Diffusion coefficient of an exclusion process with neighbour-dependent hopping

Each site of an infinite chain is empty (0) or holds a particle (1). Strings of adjacent sites change at these rates:
0100 ⇌ 0010: 4 both ways
0101 ⇌ 0011: 1 both ways
1100 ⇌ 1010: 1 both ways
In equilibrium the sites are independent, and 0, 1 have probabilities 2/3, 1/3. Particles are conserved, so there is no gap: if nothing else is conserved, hydrodynamics predicts that a wave of small wave number k relaxes at the rate Dk². Bound the Green–Kubo coefficient D.

Bounds are rounded outwards (lower ones down, upper ones up). Percentages come from the printed bounds, and the one after “at least” is rounded down.

The density is 1/3, and the particle number's variance per site is χ = 2/9. By the Varadhan–Spohn formula, Dχ is the infimum of ΣPc(d + δG)². The sum is over the forward moves, of probability P, rate c and particle displacement d, and δG is the change in any weighted count G of local patterns. G = 0 gives Dχ ≤ (8/81)(4) + (4/81) + (4/81) = 40/81, so D ≤ 20/9.

Upper bounds. Let N count a pattern, with * for any site. Scaling one count optimally removes b²/A, where b = ΣPc·d·δG and A = ΣPc·δG². For G = N(1*11) − N(11*1), the flux Pc splits by (d, δG) as (1, −1): 320/6561, (1, 0): 2344/6561, (1, 1): 544/6561, (1, 2): 32/6561. The distinct gains from a pattern of up to 4 sites that contains no 0, alone or less its mirror image:
G | b | A | D ≤
N(1*11) | 16/729 | 160/2187 | 2.193
N(1*11) − N(11*1) | 32/729 | 992/6561 | 2.165

Lower bounds. Take other reversible rates a, of either sign, on the same moves, such that forward minus backward rates in a window equal h(window less its last site) − h(window less its first). Then ΣPa·δG = 0 for every G, and Cauchy–Schwarz gives Dχ ≥ (ΣPad)²/Σ(Pa²/c).
With each rule padded to 4 sites, take a = 2 for 0100→0010, 1 for 0101→0011, 1 for 1100→1010. Then h = 2[*1*] − [*11] + [1*1] − [11*], where brackets test a pattern. So Dχ ≥ (8/27)²/(16/81), and D ≥ 2.
With each rule padded to 6 sites, take a = 7 for 001000→000100, 6 for 001001→000101, 6 for 101000→100100, 5 for 101001→100101, 3 for 001010→000110, 3 for 001011→000111, 2 for 101010→100110, 2 for 101011→100111, 3 for 011000→010100, 2 for 011001→010101, 3 for 111000→110100, 2 for 111001→110101. Then h = 7[**1**] − [**1*1] − 4[**11*] + [**111] + [*1**1] + 3[*1*1*] − [*1*11] − 4[*11**] + [*111*] + [1**1*] − [1*1**] − [11*1*] + [111**]. So Dχ ≥ (8/9)²/(1258/729), and D ≥ 2.060.

Optimizing over all patterns, or all such rates, within a window:
sites | independent choices of a | D ≥ | D ≤ | seconds
2 | – | – | 2.223 | <0.01
3 | – | – | 2.223 | <0.01
4 | 1 | 2.000 | 2.165 | <0.01
5 | – | – | 2.1525 | 0.01
6 | 2 | 2.060 | 2.1493 | 0.03
7 | – | – | 2.1484 | 0.2
8 | 5 | 2.136 | 2.1480 | 0.6
10 | 14 | 2.1436 | – | 1

So 2.1436 ≤ D ≤ 2.1480, a width of 0.20% of the upper bound. The uncorrelated estimate G = 0 is too high by at least 3.4%. With the same rates at other densities (a on 8 sites, G on 7):
density | bound from G = 0 | D ≥ | D ≤
1/19 | 3.690 | 3.683 | 3.685
1/7 | 3.184 | 3.149 | 3.158
3/5 | 1.120 | 1.048 | 1.053
9/11 | 0.4298 | 0.4083 | 0.4088